Adsorbed layer on the checkerboard lattice, with V₁, V₂, W₁ and W₂

The infinite checkerboard lattice consists of the integer points (x, y) with x + y odd, with metric R² = x² + y². Only symmetries that also keep the grid of points with x and y both even count. Each site has an occupation n = 0 or 1, and H = Σ V nᵢnⱼ + Σ W nᵢnⱼnₖ, counting each pair once, with couplings labelled by symmetry class. The particles model adatoms on the bridge sites of an fcc(100) face, ignoring any lower symmetry of the substrate. W₁ acts on every image of the right triangle (−1,0), (1,0), (0,1) (2 per site). W₂ acts on every image of the right triangle (1,0), (0,1), (2,1) (2 per site).

class | R² | example | pairs per site
1 | 2 | (1,0) to (0,1) | 2
2 | 4 | (−1,0) to (1,0) | 1

Bound the least energy per site E₀ at each coverage θ from 0 to 1, for (V₁, V₂, W₁, W₂) = (6, −3, −2, −1), (8, 4, 1, −1), (3, 1, −1, −1), (3, −1, 1, −1), (10, 5, 1, 1), (10, 1, −1, 1), (20, −3, −6, 5), (4, −1, 1, 1), (−10, 8, −3, 5) and (5, 4, −3, −1).

With spatial averages θ = ⟨n⟩, P = ⟨nᵢnⱼ⟩ and T = ⟨nᵢnⱼnₖ⟩, the energy per site is E = 2V₁P₁ + V₂P₂ + 2W₁T₁ + 2W₂T₂. An inequality that holds in every state of a small cluster can be averaged over all the cluster's symmetry images. That makes it a linear constraint on these moments in any configuration, periodic or not. Below, a, b, c, … are the values on a cluster's sites, in order, and brackets give the classes of their pairs. Coexisting domains of two structures attain the chord between their points (θ, E). Kanamori's method proves a chord to be E₀ by writing E minus the chord as a sum of nonnegative terms.

For (6, −3, −2, −1), E = 12P₁ − 3P₂ − 4T₁ − 2T₂. A search of periodic cells suggests these structures, with moments (θ, P₁, P₂, T₁, T₂):
I: the empty lattice; (0, 0, 0, 0, 0); E = 0
II: particles only where x ≡ 0 mod 2 (2-site cell); (1/2, 0, 1/2, 0, 0); E = −3/2
III: the full lattice; (1, 1, 1, 1, 1); E = 3

On the right triangle a (−1,0), b (1,0), c (0,1) [ac, bc in class 1; abc in T₁], ⟨ac(1−b) + bc(1−a)⟩ = 2P₁ − 2T₁, so L₁ = P₁ − T₁ ≥ 0.
On the right triangle a (1,0), b (0,1), c (2,1) [ab, ac in class 1; abc in T₂], ⟨ab(1−c) + ac(1−b)⟩ = 2P₁ − 2T₂, so L₂ = P₁ − T₂ ≥ 0.
On (−1,0), (1,0), (0,1) [ac, bc in class 1; ab in 2; abc in T₁], ⟨a(1−b)(1−c) + b(1−a)(1−c)⟩ = 2θ − 2P₁ − 2P₂ + 2T₁, so L₃ = θ − P₁ − P₂ + T₁ ≥ 0.
Chord I–II is exact, as E + 3θ = 7L₁ + 2L₂ + 3L₃ + 6P₁ ≥ 0.
On (1,0), (0,1) [in class 1], L₄ = ⟨(1−a)(1−b)⟩ = 1 − 2θ + P₁ ≥ 0.
Chord II–III is exact, as E − (9θ − 6) = 7L₁ + 2L₂ + 3L₃ + 6L₄ ≥ 0.

So at chemical potential μ the ground state has θ = 1/2 for −3 < μ < 9. A linear program at fixed θ also bounds E₀, starting from the range that the one-site moment leaves each term alone (Fréchet's inequalities). The table gives its bound at the θ of II as larger clusters are admitted, and the gap there, relative to the 3 by which II beats a random arrangement with the same θ, which has E = 3/2.

θ | 1/2 | gap
each term alone (Fréchet) | −9/2 | 100%
plus L on ≤ 3 sites | −3/2 | 0

For (8, 4, 1, −1), E = 16P₁ + 4P₂ + 2T₁ − 2T₂. The candidates are:
I: θ = 0, E = 0
IV: particles only at (1,0), with periods (2,2), (2,−2) (4-site √2×√2 cell); (1/4, 0, 0, 0, 0); E = 0
II: θ = 1/2, E = 2
V: vacancies only where y ≡ 1 mod 4 (4-site cell); (3/4, 1/2, 1/2, 1/4, 1/2); E = 19/2
III: θ = 1, E = 20

Chord I–IV is exact, as E = 2L₂ + 14P₁ + 4P₂ + 2T₁ ≥ 0.
On the square a (0,−1), b (−1,0), c (1,0), d (0,1) [ab, ac, bd, cd in 1; ad, bc in 2], the integer N = a+b+c+d has ⟨N⟩ = 4θ and ⟨N²⟩ = 4θ + 8P₁ + 4P₂, so (N−1)(N−2) ≥ 0 gives L₅ = 1 − 4θ + 4P₁ + 2P₂ ≥ 0.
Chord IV–II is exact, as E − (8θ − 2) = 2L₂ + 2L₅ + 6P₁ + 2T₁ ≥ 0.
On the sites of L₅, N = a+b+c+d has ⟨N⟩ = 4θ and ⟨N²⟩ = 4θ + 8P₁ + 4P₂, so (N−2)(N−3) ≥ 0 gives L₆ = 3 − 8θ + 4P₁ + 2P₂ ≥ 0.
Chord II–V is exact, as E − (30θ − 13) = 2L₂ + 2L₃ + 4L₄ + 3L₆ ≥ 0.
On (−1,0), (1,0) [in class 2], L₇ = ⟨(1−a)(1−b)⟩ = 1 − 2θ + P₂ ≥ 0.
Chord V–III is exact, as E − (42θ − 22) = 2L₂ + 2L₃ + 16L₄ + 6L₇ ≥ 0.
So θ = 1/4 for 0 < μ < 8, θ = 1/2 for 8 < μ < 30 and θ = 3/4 for 30 < μ < 42. At θ = 1/2 the linear program's bound, with Fréchet's inequalities always kept, drops from 2 to 1 without L₂. No other single L matters there.

For (3, 1, −1, −1), E = 6P₁ + P₂ − 2T₁ − 2T₂. The candidates are:
I: θ = 0, E = 0
IV: θ = 1/4, E = 0
II: θ = 1/2, E = 1/2
III: θ = 1, E = 3

Chord I–IV is exact, as E = 2L₁ + 2L₂ + 2P₁ + P₂ ≥ 0.
Chord IV–II is exact, as E − (2θ − 1/2) = 2L₁ + 2L₂ + (1/2)L₅ ≥ 0.
On the sites of L₃, L₈ = ⟨(1−a)(1−b)(1−c)⟩ = 1 − 3θ + 2P₁ + P₂ − T₁ ≥ 0.
Chord II–III is exact, as E − (5θ − 2) = L₁ + 2L₂ + L₄ + L₈ ≥ 0.
So θ = 1/4 for 0 < μ < 2 and θ = 1/2 for 2 < μ < 5. At θ = 1/2 the linear program's bound drops from 1/2 to −1/2 without L₂. No other single L matters there.

For (3, −1, 1, −1), E = 6P₁ − P₂ + 2T₁ − 2T₂. The candidates are:
I: θ = 0, E = 0
II: θ = 1/2, E = −1/2
V: θ = 3/4, E = 2
III: θ = 1, E = 5

Chord I–II is exact, as E + θ = 2L₂ + L₃ + 5P₁ + T₁ ≥ 0.
Chord II–V is exact, as E − (10θ − 11/2) = 2L₂ + 2L₃ + 4L₄ + (1/2)L₆ ≥ 0.
Chord V–III is exact, as E − (12θ − 7) = 2L₂ + 2L₃ + 6L₄ + L₇ ≥ 0.
So θ = 1/2 for −1 < μ < 10 and θ = 3/4 for 10 < μ < 12. At θ = 1/2 the linear program's bound drops from −1/2 to −3/2 without L₂. No other single L matters there.

For (10, 5, 1, 1), E = 20P₁ + 5P₂ + 2T₁ + 2T₂. The candidates are:
I: θ = 0, E = 0
IV: θ = 1/4, E = 0
II: θ = 1/2, E = 5/2
VI: vacancies only at (1,0), with periods (2,2), (2,−2) (4-site √2×√2 cell); (3/4, 1/2, 1/2, 1/4, 1/4); E = 27/2
III: θ = 1, E = 29

Chord I–IV is exact, as E = 20P₁ + 5P₂ + 2T₁ + 2T₂ ≥ 0.
Chord IV–II is exact, as E − (10θ − 5/2) = (5/2)L₅ + 10P₁ + 2T₁ + 2T₂ ≥ 0.
On the square a (1,0), b (0,1), c (2,1), d (1,2), add these lines, whose means follow the arrows:
  −(a + b + c + d) → −4θ
  abc + abd + acd + bcd → 4T₂
Over 2⁴ states the least sum is −2, so L₉ = 1 − 2θ + 2T₂ ≥ 0.
Chord II–VI is exact, as E − (44θ − 39/2) = 2L₃ + 8L₄ + (7/2)L₆ + L₉ ≥ 0.
On the sites of L₂, L₁₀ = ⟨a(1−b)(1−c)⟩ = θ − 2P₁ + T₂ ≥ 0.
Chord VI–III is exact, as E − (62θ − 33) = 2L₃ + 26L₄ + 7L₇ + 2L₁₀ ≥ 0.
So θ = 1/4 for 0 < μ < 10, θ = 1/2 for 10 < μ < 44 and θ = 3/4 for 44 < μ < 62.

For (10, 1, −1, 1), E = 20P₁ + P₂ − 2T₁ + 2T₂. The candidates are:
I: θ = 0, E = 0
IV: θ = 1/4, E = 0
II: θ = 1/2, E = 1/2
VII: vacancies only where y ≡ 0 mod 4 (4-site cell); (3/4, 1/2, 3/4, 1/2, 1/4); E = 41/4
III: θ = 1, E = 21

Chord I–IV is exact, as E = 2L₁ + 18P₁ + P₂ + 2T₂ ≥ 0.
Chord IV–II is exact, as E − (2θ − 1/2) = 2L₁ + (1/2)L₅ + 16P₁ + 2T₂ ≥ 0.
Chord II–VII is exact, as E − (39θ − 19) = L₁ + 17L₄ + L₈ + L₉ ≥ 0.
Chord VII–III is exact, as E − (43θ − 22) = L₁ + 21L₄ + L₈ + 2L₁₀ ≥ 0.
So θ = 1/4 for 0 < μ < 2, θ = 1/2 for 2 < μ < 39 and θ = 3/4 for 39 < μ < 43.

For (20, −3, −6, 5), E = 40P₁ − 3P₂ − 12T₁ + 10T₂. The candidates are:
I: θ = 0, E = 0
II: θ = 1/2, E = −3/2
VII: θ = 3/4, E = 57/4
III: θ = 1, E = 35

Chord I–II is exact, as E + 3θ = 15L₁ + 3L₃ + 28P₁ + 10T₂ ≥ 0.
Chord II–VII is exact, as E − (63θ − 33) = 15L₁ + 3L₃ + 28L₄ + 5L₉ ≥ 0.
Chord VII–III is exact, as E − (83θ − 48) = 15L₁ + 3L₃ + 48L₄ + 10L₁₀ ≥ 0.
So θ = 1/2 for −3 < μ < 63 and θ = 3/4 for 63 < μ < 83.

For (4, −1, 1, 1), E = 8P₁ − P₂ + 2T₁ + 2T₂. The candidates are:
I: θ = 0, E = 0
II: θ = 1/2, E = −1/2
VI: θ = 3/4, E = 9/2
III: θ = 1, E = 11

Chord I–II is exact, as E + θ = L₃ + 9P₁ + T₁ + 2T₂ ≥ 0.
Chord II–VI is exact, as E − (20θ − 21/2) = 2L₃ + 8L₄ + (1/2)L₆ + L₉ ≥ 0.
Chord VI–III is exact, as E − (26θ − 15) = 2L₃ + 14L₄ + L₇ + 2L₁₀ ≥ 0.
So θ = 1/2 for −1 < μ < 20 and θ = 3/4 for 20 < μ < 26.

For (−10, 8, −3, 5), E = −20P₁ + 8P₂ − 6T₁ + 10T₂. The candidates are:
I: θ = 0, E = 0
VIII: particles only where x + y ≡ 1 mod 4 (4-site √2×√2 cell); (1/2, 1/4, 0, 0, 0); E = −5
III: θ = 1, E = −8

On (−1,0), (1,0), (0,1) [ab in class 2; abc in T₁], L₁₁ = ⟨ab(1−c)⟩ = P₂ − T₁ ≥ 0.
Chord I–VIII is exact, as E + 10θ = 10L₁₀ + 6L₁₁ + 2P₂ ≥ 0.
Chord VIII–III is exact, as E − (−6θ − 2) = 2L₇ + 10L₁₀ + 6L₁₁ ≥ 0.
So θ = 1/2 for −10 < μ < −6. At θ = 1/2 the linear program's bound drops from −5 to −10 without L₁₀ and −8 without L₁₁. No other single L matters there.

For (5, 4, −3, −1), E = 10P₁ + 4P₂ − 6T₁ − 2T₂. The candidates are:
I: θ = 0, E = 0
IV: θ = 1/4, E = 0
III: θ = 1, E = 6

Chord I–IV is exact, as E = 6L₁ + 2L₂ + 2P₁ + 4P₂ ≥ 0.
On the square a (0,−1), b (−1,0), c (1,0), d (0,1), add:
  −4(a + b + c + d) → −16θ
  4(ab + ac + bd + cd) → 16P₁
  4(ad + bc) → 8P₂
  −3(abc + abd + acd + bcd) → −12T₁
Over 2⁴ states the least sum is −4, so L₁₂ = 1 − 4θ + 4P₁ + 2P₂ − 3T₁ ≥ 0.
Chord IV–III is exact, as E − (8θ − 2) = 2L₂ + 2L₁₂ ≥ 0.
So θ = 1/4 for 0 < μ < 8. At θ = 1/4 the linear program's bound drops from 0 to −1/2 without L₂. No other single L matters there.

The searches whose results were kept took 0.5 s.